Does a stack of three dielectric layers reflect at every angle up to 45°?

An infinite stack of period 1 has thicknesses d = 0.1, 0.2 and 0.7 and permittivities ε = 5, 4 and 8. Let ν be the period over the vacuum wavelength, and λ = (2πν)². Light that has angle θ in vacuum obeys −(p u′)′ = λ w u, with p = 1 and w = ε − sin²θ for TE waves, or p = 1/ε and w = 1 − sin²θ/ε for TM waves. The first gap runs from ν₁ to ν₂. Is any frequency in it for both polarizations and all θ ≤ 45°?

Bounds are rounded outwards (lower ones down, upper ones up). Percentages come from the printed numbers.

As θ grows w falls, so by min–max every edge rises, and only ν₂ at 0° and ν₁ at 45° matter. At 0° the two polarizations have the same bands, so start there with TE. The edges are the two lowest antiperiodic eigenvalues λⱼ = 1/xⱼ, and by Hadamard's theorem the period's transfer matrix has (2 + tr T)/4 = Π(1 − λxⱼ). A layer with r = d/p, m = wd and φ² = λrm multiplies (u, pu′) by [[cos φ, r sin φ/φ], [−λm sin φ/φ, cos φ]]. The running product T is a power series with exact rational coefficients, shown here cut short and rounded:

through layer | r | m | T₁₁ | T₁₂ | T₂₁ | T₂₂
1 | 0.1 | 0.5 | 1 − 0.025λ + 0.00010417λ² | 0.1 − 0.00083333λ | −0.5λ + 0.0041667λ² | 1 − 0.025λ + 0.00010417λ²
2 | 0.2 | 0.8 | 1 − 0.205λ + 0.0066708λ² | 0.3 − 0.019167λ | −1.3λ + 0.0855λ² | 1 − 0.185λ + 0.0059708λ²
3 | 0.7 | 5.6 | 1 − 3.075λ + 1.7031λ² | 1 − 1.194λ | −6.9λ + 7.4402λ² | 1 − 3.825λ + 2.2138λ²

The full, unrounded product has
(2 + tr T)/4 ≈ 1 − 1.725 λ + 0.9792229 λ² − 0.2215257 λ³ + 0.02681833 λ⁴ − 0.002019568 λ⁵ + …

The xⱼ are the Green's operator's eigenvalues, all positive, and Newton's identities give its traces sₙ = Σ xⱼⁿ:
s₁ = Σr Σm/4 = 1×6.9/4 = 1.725
s₂ ≈ 1.725 s₁ − 0.9792229 × 2 ≈ 1.017179
s₃ ≈ 1.725 s₂ − 0.9792229 s₁ + 0.2215257 × 3 ≈ 0.7300514
s₄ ≈ 1.725 s₃ − 0.9792229 s₂ + 0.2215257 s₁ − 0.02681833 × 4 ≈ 0.5381522
s₅ ≈ 1.725 s₄ − 0.9792229 s₃ + 0.2215257 s₂ − 0.02681833 s₁ + 0.002019568 × 5 ≈ 0.4025970

Since x₁ ≤ s₁, ν₁ ≥ 0.121 (Lyapunov, Krein). The ratio sₙ/sₙ₋₁ bounds x₁ from below, being a weighted mean of the xⱼ. Likewise the roots of (s₃ − xs₂)(s₅ − xs₄) = (s₄ − xs₃)² are Ritz values, and bound x₁ and x₂ from below. From these s₂ to s₅, x² − 1.15340x + 0.298758 ≈ 0, so x₁ ≥ 0.76061 and x₂ ≥ 0.392. Each leaves less of s₅ for the other: x₁⁵ + x₂⁵ ≤ s₅, with x₂ ≤ x₁, gives x₁ ≤ 0.82977 and x₂ ≤ 0.683. The exact traces confirm all four. Without rounding, in terms of ν = 1/(2π√x), and ending at other traces, against a true gap of about 0.02570 (uncertified, from the roots of 2 + tr T):

last trace | ν₁ | ν₂ | share of the gap proved
1 | ≥ 0.121 | ≥ 0.171 | none
2 | [0.158, 0.208] | ≥ 0.188 | none
3 | [0.167, 0.188] | ≥ 0.188 | none
4 | [0.171, 0.186] | [0.190, 0.541] | 15.6%
5 | [0.1747, 0.1825] | [0.192, 0.254] | 37.0%
6 | [0.1775, 0.1794] | [0.199, 0.210] | 76.3%
7 | [0.17830, 0.17851] | [0.2032, 0.2048] | 96.1%
8 | [0.178386, 0.178406] | [0.20398, 0.20418] | 99.5%
9 | [0.1783940, 0.1783959] | [0.204079, 0.204104] | 99.9%

For TM at 45°:

through layer | r | m | T₁₁ | T₁₂ | T₂₁ | T₂₂
1 | 0.5 | 0.09 | 1 − 0.0225λ + 8.4375×10⁻⁵λ² | 0.5 − 0.00375λ | −0.09λ + 0.000675λ² | 1 − 0.0225λ + 8.4375×10⁻⁵λ²
2 | 0.8 | 0.175 | 1 − 0.1645λ + 0.0046960λ² | 1.3 − 0.075417λ | −0.265λ + 0.014996λ² | 1 − 0.18λ + 0.0051740λ²
3 | 5.6 | 0.65625 | 1 − 3.486λ + 1.8626λ² | 6.9 − 6.9022λ | −0.92125λ + 1.0118λ² | 1 − 2.8706λ + 1.4707λ²

The full, unrounded product has
(2 + tr T)/4 ≈ 1 − 1.58915625 λ + 0.833328854 λ² − 0.174265081 λ³ + 0.0195047852 λ⁴ − 0.00135801636 λ⁵ + …

s₁ = Σr Σm/4 = 6.9×0.92125/4 = 1.58915625
s₂ ≈ 1.58915625 s₁ − 0.833328854 × 2 ≈ 0.858759879
s₃ ≈ 1.58915625 s₂ − 0.833328854 s₁ + 0.174265081 × 3 ≈ 0.563209115
s₄ ≈ 1.58915625 s₃ − 0.833328854 s₂ + 0.174265081 s₁ − 0.0195047852 × 4 ≈ 0.378313201
s₅ ≈ 1.58915625 s₄ − 0.833328854 s₃ + 0.174265081 s₂ − 0.0195047852 s₁ + 0.00135801636 × 5 ≈ 0.257306172

From these s₂ to s₅, x² − 1.0285424x + 0.23402496 ≈ 0, so x₁ ≥ 0.68877 and x₂ ≥ 0.339. Then x₁ ≤ 0.75957 and x₂ ≤ 0.634. The exact traces confirm all four. Without rounding, in terms of ν = 1/(2π√x), and ending at other traces, against a true gap of about 0.02370:

last trace | ν₁ | ν₂ | share of the gap proved
1 | ≥ 0.126 | ≥ 0.178 | none
2 | [0.165, 0.217] | ≥ 0.196 | none
3 | [0.175, 0.197] | ≥ 0.196 | none
4 | [0.179, 0.194] | [0.198, 0.592] | 16.9%
5 | [0.1826, 0.1918] | [0.199, 0.274] | 30.4%
6 | [0.1860, 0.1886] | [0.205, 0.218] | 69.2%
7 | [0.18706, 0.18736] | [0.2099, 0.2118] | 95.1%
8 | [0.187179, 0.187209] | [0.21077, 0.21100] | 99.4%
9 | [0.1871911, 0.1871941] | [0.210879, 0.210908] | 99.9%

So ν₁ at 45° lies in [0.1871911, 0.1871941] for TM, and nine traces likewise put it in [0.18435, 0.18436] for TE, against [0.204079, 0.204104] for ν₂ at 0°. Hence 0.1871941 < ν < 0.204079 is in the gap throughout, which is 66% of the gap proved at 0°.